Order of two Bloch levels at Γ in a tetragonal lattice with space group P4₁2₁2

A particle in the infinite continuum has H = −∇² + V, with

V = −0.6 C₁ + 0.5 C₂
C₁ = sin 2x sin y + sin x sin 2y
C₂ = sin 2x cos z − sin 2x sin z + sin 2y cos z + sin 2y sin z

The coordinates are the phases bᵢ·r of the cell's reciprocal basis, so ∇² = ∂x² + ∂y² + 1.5∂z², with energies in units of ħ²b₁²/2m. Reciprocal vectors G = (h, j, l) have integer entries, and |G|² = h² + j² + 1.5l².

At Bloch vector k = (0, 0, 0), sector A is odd under (x, y, z) → (−x + π, y + π, −z + π/2) and (−y, −x, −z + π). Sector B is odd under (−x, −y, z + π) and (−y, −x, −z + π). Bound their lowest levels, E_A and E_B, and Δ = E_B − E_A.

Bounds are rounded outwards (lower ones down, upper ones up), and each term in a sum's upper bound is rounded up. Percentages, and bounds on Δ for this V, come from the printed numbers.

Term by term V ≥ −(0.6×2 + 0.5×4) = −3.2, and subdividing the cell proves V ≥ v = −1.9.

Sector A has symmetrized waves of kinetic energy 1, 2.5, 3.5, …, of which six are needed.

function | kinetic energy t | mean square
f₁ = cos x − cos y | 1 | 1
f₂ = sin x cos z − sin x sin z − sin y cos z − sin y sin z | 2.5 | 1
f₃ = sin(2x + y) sin z − sin(2x − y) cos z + sin(x + 2y) sin z − sin(x − 2y) cos z | 6.5 | 1
f₄ = sin(2x + y) cos z − sin(2x − y) sin z − sin(x + 2y) cos z + sin(x − 2y) sin z | 6.5 | 1
f₅ = sin 3x sin y − sin x sin 3y | 10 | 1/2
f₆ = sin 3x cos z − sin 3x sin z − sin 3y cos z − sin 3y sin z | 10.5 | 1

C₁f₁ = (1/2) f₅
C₂f₁ = (1/2) f₂ + (1/2) f₃ − (1/2) f₄ + (1/2) f₆
Vf₁ = 0.25 f₂ + 0.25 f₃ − 0.25 f₄ − 0.3 f₅ + 0.25 f₆

So f₁ has energy θ = 1, and squared couplings (after normalization) w₂ = 0.25² = 0.0625, w₃ = 0.25² = 0.0625, w₄ = 0.25² = 0.0625, w₅ = 0.3²/2 = 0.045 and w₆ = 0.25² = 0.0625. Orthogonal to f₁, H ≥ t + v ≥ 2.5 − 1.9 = 0.6. By the Schur complement, any E below 0.6 with Σ w/(t + v − E) ≤ θ − E is a lower bound. At E = 0.47 the sum is 0.0625/0.13 + 0.125/4.13 + 0.045/7.63 + 0.0625/8.13 ≤ 0.481 + 0.031 + 0.006 + 0.008 = 0.526, and θ − E = 0.53, so E_A ≥ 0.47. Temple's inequality gives nothing from f₁, since 0.6, the bound on the sector's second level, doesn't exceed θ. V averages 0 in f₂, so f₁ + u f₂ has energy (1 + 0.5 u + 2.5 u²)/(1 + u²), and u = −0.16 gives E_A ≤ 0.96.

Sector B starts at t = 1, 1.5, 2, …, of which 14 are needed.

function | t | mean square
g₁ = sin x + sin y | 1 | 1
g₂ = sin(x + y) | 2 | 1/2
g₃ = cos x cos z + cos y cos z | 2.5 | 1/2
g₄ = cos x sin z − cos y sin z | 2.5 | 1/2
g₅ = sin 2x + sin 2y | 4 | 1
g₆ = cos(2x + y) cos z + cos(x + 2y) cos z | 6.5 | 1/2
g₇ = cos(2x + y) sin z − cos(x + 2y) sin z | 6.5 | 1/2
g₈ = cos(2x − y) cos z + cos(x − 2y) cos z | 6.5 | 1/2
g₉ = cos(2x − y) sin z − cos(x − 2y) sin z | 6.5 | 1/2
g₁₀ = sin(2x + 2y) | 8 | 1/2
g₁₁ = sin(3x + y) + sin(x + 3y) | 10 | 1
g₁₂ = sin(3x − y) − sin(x − 3y) | 10 | 1
g₁₃ = cos 3x cos z + cos 3y cos z | 10.5 | 1/2
g₁₄ = cos 3x sin z − cos 3y sin z | 10.5 | 1/2

C₁g₁ = (1/2) g₂ + (1/2) g₅ − (1/2) g₁₀ − (1/4) g₁₁ + (1/4) g₁₂
C₂g₁ = (1/2) g₃ − (1/2) g₄ − (1/2) g₆ + (1/2) g₇ + (1/2) g₈ − (1/2) g₉ − (1/2) g₁₃ + (1/2) g₁₄
Vg₁ = −0.3 g₂ + 0.25 g₃ − 0.25 g₄ − 0.3 g₅ − 0.25 g₆ + 0.25 g₇ + 0.25 g₈ − 0.25 g₉ + 0.3 g₁₀ + 0.15 g₁₁ − 0.15 g₁₂ − 0.25 g₁₃ + 0.25 g₁₄

Here θ = 1, and w₂ = 0.3²/2 = 0.045, w₃ = 0.25²/2 = 0.03125, w₄ = 0.25²/2 = 0.03125, w₅ = 0.3² = 0.09, w₆ = 0.25²/2 = 0.03125, w₇ = 0.25²/2 = 0.03125, w₈ = 0.25²/2 = 0.03125, w₉ = 0.25²/2 = 0.03125, w₁₀ = 0.3²/2 = 0.045, w₁₁ = 0.15² = 0.0225, w₁₂ = 0.15² = 0.0225, w₁₃ = 0.25²/2 = 0.03125 and w₁₄ = 0.25²/2 = 0.03125. E must stay below 1.5 − 1.9 = −0.4. At E = −0.41 the sum is 0.045/0.51 + 0.0625/1.01 + 0.09/2.51 + 0.125/5.01 + 0.045/6.51 + 0.045/8.51 + 0.0625/9.01 ≤ 0.089 + 0.062 + 0.036 + 0.025 + 0.007 + 0.006 + 0.007 = 0.232, and θ − E = 1.41, so E_B ≥ −0.41. Temple fails, as −0.4 ≤ θ. V averages 0 in g₂, so g₁ + u g₂ has energy (1 − 0.3 u + u²)/(1 + 0.5 u²), and u = 0.29 gives E_B ≤ 0.96.

So far −1.37 ≤ Δ ≤ 0.49, which leaves the order open. Now let P project on a sector's n functions of least kinetic energy, listed above or not. Ritz's upper bound ignores the rest. Schur's lower bound keeps the couplings to them, but lowers V to −1.9 among them. Aronszajn's lowers W = V + 1.9 ≥ 0 to WP(PWP)⁻¹PW, and also bounds the second level, which Temple's inequality needs.

sector | n | Ritz (upper) | Schur | Aronszajn | Temple | (upper − best lower)/splitting | time
A | 1 | 1.00 | 0.47 | 0.50 | −2.57 | 598% | 4 ms
A | 3 | 0.959 | 0.910 | 0.911 | 0.792 | 57% | 4 ms
A | 7 | 0.938 | 0.921 | 0.921 | 0.859 | 20% | 3 ms
A | 16 | 0.92500 | 0.92476 | 0.92476 | 0.92307 | 0.29% | 3 ms
A | 36 | 0.924827 | 0.924792 | 0.924792 | 0.924366 | 0.042% | 5 ms
A | 80 | 0.92479550 | 0.92479547 | 0.92479547 | 0.92479490 | 3.6×10⁻⁵% | 11 ms
B | 1 | 1.00 | −0.41 | −0.41 | no bound | 1686% | 2 ms
B | 3 | 0.96 | 0.44 | 0.48 | no bound | 574% | 2 ms
B | 7 | 0.92 | 0.77 | 0.79 | 0.01 | 155% | 2 ms
B | 16 | 0.862 | 0.835 | 0.836 | 0.528 | 31% | 3 ms
B | 38 | 0.84190 | 0.84106 | 0.84108 | 0.82353 | 0.98% | 6 ms
B | 87 | 0.841205 | 0.841175 | 0.841176 | 0.840067 | 0.035% | 17 ms
B | 193 | 0.84117813 | 0.84117801 | 0.84117801 | 0.84117074 | 0.00014% | 65 ms

Hence −0.08361749 ≤ Δ ≤ −0.08361734, and B is lower. Among all the levels at this k (uncertified), E_A is band 5 and E_B is shared by bands 3 and 4.

First-order perturbation theory gives Δ = 0, missing the splitting. Second order gives 1 − 0.0625/1.5 − 0.125/5.5 − 0.045/9 − 0.0625/9.5 ≈ 0.92403 for A, which is provably too low, by about 0.92% of |Δ|. For B it gives 1 − 0.045/1 − 0.0625/1.5 − 0.09/3 − 0.125/5.5 − 0.045/7 − 0.045/9 − 0.0625/9.5 ≈ 0.84260, which is provably too high, by about 1.7% of |Δ|.

With λV in place of V, the two unrounded second-order sums predict Δ ≈ −0.08143 λ².

λ | predicted | certified Δ
−1 | −0.0814 | [−0.0837, −0.0836]
0.25 | −0.00509 | [−0.00511, −0.00510]
0.5 | −0.0204 | [−0.0206, −0.0205]
1 | −0.0814 | [−0.0837, −0.0836]
2 | −0.326 | [−0.335, −0.334]
4 | −1.30 | [−1.14, −1.13]